A moment hierarchy for spins 1 on a centred truncated tetrahedron

All 13 sites have spin s = 1. H = Σ J Sᵢ·Sⱼ over 30 bonds:
J = 1 on the path 1–2–…–13, 1–11, 1–12, 1–13, 2–4, 2–13, 3–9, 3–13, 4–13, 5–7, 5–13, 6–12, 6–13, 7–13, 8–10, 8–13, 9–13, 10–13, 11–13
It has 1,594,323 states and 24 site symmetries. Enclose its ground-state energy E₀.

Bounds are rounded outwards (lower ones down, upper ones up). Gaps and percentages come from the printed bounds.

Luttinger–Tisza. As a matrix, J + diag(μ) ⪰ 0 for μ = 2 on {1…12} and 2.4 on {13}. Then H + ½Σ μSᵢ² is a sum of squares, and E₀ ≥ −½Σ μ s(s+1) = −½(12×2×2 + 2.4×2) ≥ −26.400. With s² instead, unentangled states have ⟨H⟩ ≥ −13.200.

Or split H into solvable pieces and their symmetry images, and add up the minima. S(A) sums the spins on the sites A:
  0.5 S(1,11,12,13)² ≥ 0; likewise S(2,3,4,13)², S(5,6,7,13)² and S(8,9,10,13)²
  S₁·S₂ ≥ −1×(1 + 1) = −2; likewise S₃·S₉, S₄·S₅, S₆·S₁₂, S₇·S₈ and S₁₀·S₁₁
Subtract the squares' s(s+1) terms, 8×2 = 16. So E₀ ≥ −6×2 − 16 = −28.

From above, couple spins of sizes a and b to c (a ⊗ b → c), step by step. In a coupled state Sᵢ acts as gᵢS(A) (projection theorem), with g = 1 at first. Joining A to B adds the energy K times the product S(A)·S(B), where K = Σ J gᵢgⱼ over the bonds between them:
  Align S(1,10) to 2: g = 1/2.
  Align S(2,13) to 2: g = 1/2, inner bonds 1×1 = 1.
  Align S(5,8) to 2: g = 1/2.
  S₆ with S₁₂, 1 ⊗ 1 → 0: product (0 − 2 − 2)/2 = −2, K = 1, energy −2.
  S(5,8) with S₇, 2 ⊗ 1 → 1: product (2 − 6 − 2)/2 = −3, K = 2×1×(1/2) = 1, energy −3; g scales by (6 − 3)/2 = 3/2 and −1/2.
  S₃ with S(5,7,8), 1 ⊗ 1 → 2: product (6 − 2 − 2)/2 = 1, K = 0, energy 0; g scales by 1/2 and 1/2.
  S(1,10) with S₁₁, 2 ⊗ 1 → 1: product (2 − 6 − 2)/2 = −3, K = 2×1×(1/2) = 1, energy −3; g scales by (6 − 3)/2 = 3/2 and −1/2.
  S(1,10,11) with S(2,13), 1 ⊗ 2 → 1: product (2 − 2 − 6)/2 = −3, K = 3×1×(1/2)×(3/4) + 1×(−1/2)×(1/2) = 0.875, energy −2.625; g scales by (2 − 3)/2 = −1/2 and 3/2.
  S(1,2,10,11,13) with S₄, 1 ⊗ 1 → 1: product (2 − 2 − 2)/2 = −1, K = 2×1×(3/4) = 1.5, energy −1.5; g scales by 1/2 and 1/2.
  S(1,2,4,10,11,13) with S₉, 1 ⊗ 1 → 2: product (6 − 2 − 2)/2 = 1, K = 1×(−3/16) + 1×(3/8) = 0.1875, energy 0.1875; g scales by 1/2 and 1/2.
  S(1,2,4,9,10,11,13) with S(3,5,7,8), 2 ⊗ 2 → 0: product (0 − 6 − 6)/2 = −6, K = 231/256, energy −693/128.
So E₀ ≤ 1 − 2 − 2×3 − 2.625 − 1.5 + 0.1875 − 693/128 = −2093/128, with S = 0.

Matrix-product states of spin 1 keeping 10, 30, 100 and 300 multiplets (3 s) certify E₀ ≤ −18.063, −18.525, −18.688 and −18.694. From below, minimize ⟨H⟩ over moments that obey ⟨O†O⟩ ≥ 0 for O in a growing span of operators, and two commutator conditions that any ground state meets. Quadratics are Sᵢ·Sⱼ, Sᵢ×Sⱼ and the symmetric traceless tensors SᵢᵃSⱼᵇ (also with i = j). Gaps are relative to the best trial energy, −18.694:
  the identity and the 13 spins, which is Luttinger–Tisza with the best μ (6 moments, <0.1 s): E₀ ≥ −26.400, gap 41%
  + quadratics on the 30 bonds (78 moments, <0.1 s): E₀ ≥ −20.402, gap 9.1%
  + quadratics on all 78 pairs (160 moments, 0.1 s): E₀ ≥ −19.689, gap 5.3%
  + ⟨[H, Sᵢ·Sⱼ×Sₖ]⟩ = 0 (160 moments, 0.1 s): E₀ ≥ −19.669, gap 5.2%
  + ⟨[O†, [H, O]]⟩ ≥ 0 (160 moments, 0.4 s): E₀ ≥ −19.523, gap 4.4%
  + Sᵢ(Sⱼ·Sₖ) and Sᵢ·Sⱼ×Sₖ on connected sites (1333 moments, 3 s): E₀ ≥ −19.193, gap 2.7%
So −1.4764 ≤ E₀/13 ≤ −1.4380. Entanglement gains at least −13.2 + 18.694 = 5.494, and the enclosure's width, 0.499, is 9.1% of that.

The quadratics gain 6.711 in reaching −19.689. That bound falls to −20.496 (12% of the gain lost) without Sᵢ·Sⱼ, falls to −23.737 (60% of the gain lost) without Sᵢ×Sⱼ and falls to −19.697 (under 1% of the gain lost) without the tensors.

Uncertified mean ⟨Sᵢ·Sⱼ⟩ in the last relaxation (trial state in brackets):
  distance 1: −1.423 (−1.331) on 6 pairs like 1–2, −0.657 (−0.642) on 12 pairs like 1–11, −0.231 (−0.250) on 12 pairs like 1–13
  distance 2: 0.472 (0.436) on 24 pairs like 1–3, −0.392 (−0.335) on 12 pairs like 1–5, 0.021 (0.020) on 12 pairs like 1–7
The pieces' gap of 50% arises as the trial state's unrounded correlations give 0.5 S(1,11,12,13)² ≈ 1.3 against 0 and S₁·S₂ ≈ −1.33 against −2.

With ⟨H⟩ at most the trial energy, quadratics and commutators certify that in any ground state ⟨Sᵢ·Sⱼ⟩, averaged over the 12 pairs like 1–13, is in [−0.381, −0.087], out of [−2, 1]. Likewise S(S+1) ≤ 9.2, so the total spin is at most 2.